TM gap above band 1 of a square photonic crystal of round rods, with plane group p4mm

Light in the plane of an infinite crystal obeys −∇²E = (2πν)² εE, for the field perpendicular to the plane, where ν is 1 over the vacuum wavelength. The cell is spanned by perpendicular vectors of length 1. With centres in fractional coordinates, ε = 6 in a disc of radius 0.15 centred at (1/2, 1/2); and ε = 1 elsewhere. Bound max ν₁(k) and min ν₂(k) over the Brillouin zone.

Bounds, including that on |k|, are rounded outwards (lower ones down, upper ones up). So are the percentages that bound gap/midgap, which come from the printed bounds on ν.

Wave vectors are listed in the reciprocal basis, so exp(2πi G·r) is periodic for integers G = (h, j), and |G|² = h² + j². The discs fill f = π×0.15² ≈ 0.07069 of the cell. So ε has mean 1.353 and Fourier coefficients 5 × f F S, where F = 2J₁(x)/x at x = 2π|G| × radius, and S is the mean of exp(−2πi G·r) over the centres. These are the first few, with each entry calculated from unrounded values:

G | G² | x | F | S | coefficient
(1, 0) | 1 | 0.94 | 0.893 | −1 | −0.316
(1, 1) | 2 | 1.33 | 0.794 | 1 | 0.281
(2, 0) | 4 | 1.88 | 0.617 | 1 | 0.218
(2, 1) | 5 | 2.11 | 0.539 | −1 | −0.190
(2, 2) | 8 | 2.67 | 0.339 | 1 | 0.120
(3, 0) | 9 | 2.83 | 0.283 | −1 | −0.100
(3, 1) | 10 | 2.98 | 0.232 | 1 | 0.082

Write [g] for a function's matrix in the kept plane waves. Ritz's method, with [ε], gives upper bounds. By Cauchy–Schwarz, multiplication by a positive g is at least the operator that is [1/g]⁻¹ on those waves and 0 on the rest. Apply that to g = c − ε, with a constant c > 6. The omitted waves then decouple and see ε = c. So replacing [ε] by c − [1/g]⁻¹ gives lower bounds, so long as each omitted wave has |k + G|² ≥ cν².

For example, at k = (1/2, 0) keep the two waves with |k + G|² = 0.25, the next having 1.25. The better standing wave puts 0.0707 + 0.0631 of its square in the discs, so ν₁² ≤ 0.25/(0.1338×6 + 0.8662×1), or ν₁ ≤ 0.388. For ν = 0.338, c ≈ 10.94, and the replacement's larger eigenvalue is c − 1/(0.1338×0.20243 + 0.8662×0.10060) ≈ 2.185, at most |k|²/ν² ≈ 2.188. So ν₁ ≥ 0.338 there.

Symmetry and time reversal leave 1/8 of the zone, a triangle with corners Γ = (0, 0), X = (1/2, 0) and M = (1/2, 1/2). There |k| ≤ 0.708, so c = (least omitted |G| − 0.708)²/0.72², rounded down, serves up to ν = 0.72. Where a coarse search puts the edges:

waves | next G² | c | ν₁ at M | ν₂ at X | time
13 | 5 | 4.5 | ≤ 0.453, no lower bound | ≤ 0.491, no lower bound | 3 ms
45 | 16 | 20.9 | [0.4373, 0.4427] | [0.4879, 0.4893] | 8 ms
137 | 45 | 69.4 | [0.44148, 0.44230] | [0.48890, 0.48910] | 40 ms
349 | 113 | 189 | [0.44205, 0.44224] | [0.489031, 0.489072] | 0.3 s

With 349 waves, the symmetry points and corners have:

k | vacuum ν² | ν₁ | ν₂
Γ | 0, 1 (×4) | [0.000, 0.001] | [0.664, 0.665]
X | 1/4 (×2) | [0.366, 0.367] | [0.489, 0.490]
M | 1/2 (×4) | [0.442, 0.443] | [0.672, 0.673]

The quadratic form is convex in k. So on a triangle, the top Ritz value in the centre's lowest state is greatest at a corner, and bounds ν₁ from above. Five triangles give ν₁ ≤ 0.4545:

corners | its ν there
Γ, X, (1/4, 1/4) | 0.0455, 0.4178, 0.2970
(1/4, 1/4), X, (1/2, 1/4) | 0.3174, 0.3863, 0.4251
(1/4, 1/4), (1/2, 1/4), (3/8, 3/8) | 0.3137, 0.4259, 0.4110
(3/8, 3/8), (1/2, 1/4), (1/2, 3/8) | 0.4169, 0.4069, 0.4345
(3/8, 3/8), (1/2, 3/8), M | 0.4218, 0.4328, 0.4545

For ν₂, take the lower-bound form, replace it by its tangent in k at the centre, and add a large penalty, of rank one, on its own lowest state there. The least eigenvalue is then at most ν₂², and concave in k, so it's least at a corner. Five triangles give ν₂ ≥ 0.4409:

corners | its ν there
Γ, (1/4, 0), (1/4, 1/4) | 0.6493, 0.5980, 0.5851
(1/4, 0), (3/8, 1/8), (1/4, 1/4) | 0.5952, 0.5411, 0.5958
(1/4, 0), X, (3/8, 1/8) | 0.5903, 0.4474, 0.5427
(1/4, 1/4), X, (1/2, 1/4) | 0.5750, 0.4409, 0.5173
(1/4, 1/4), (1/2, 1/4), M | 0.5522, 0.5252, 0.6205

Now bisect the worst cell repeatedly, each half keeping its parent's bound if that is better.

triangles | max ν₁ ≤ | min ν₂ ≥ | gap/midgap ≥ | time
1 + 1 | 0.5641 | 0.4072 | not proved | 92 ms
5 + 5 | 0.4545 | 0.4409 | not proved | 0.5 s
20 + 20 | 0.4423 | 0.4884 | 9.9% | 2.2 s
20 + 80 | 0.4423 | 0.4890 | 10.0% | 7.5 s

So 0.4423 < ν < 0.4890 has no TM mode. Conversely ν₁ ≥ 0.44205 at M and ν₂ ≤ 0.489072 at X, which encloses both edges and limits the ratio to 10.2%. Before rounding, the cutoff's uncertainty in those two levels makes up nearly all of the enclosures' combined width. Those two Ritz states hold 78% and 6.2% of their electric energy where ε = 6.

TE modes fill this gap: band 1 runs from 0 at Γ to above 0.64 at M.

With 145 waves and other sizes:

radius | max ν₁ | min ν₂
0.12 | [0.489, 0.492] | [0.495, 0.496]
0.14 | [0.455, 0.458] | [0.491, 0.492]
0.16 | [0.427, 0.429] | [0.485, 0.486]
0.18 | [0.403, 0.405] | [0.476, 0.478]

Raising ε anywhere lowers every frequency, so 0.458 < ν < 0.485 stays free of TM modes even if each radius errs independently by up to 0.01.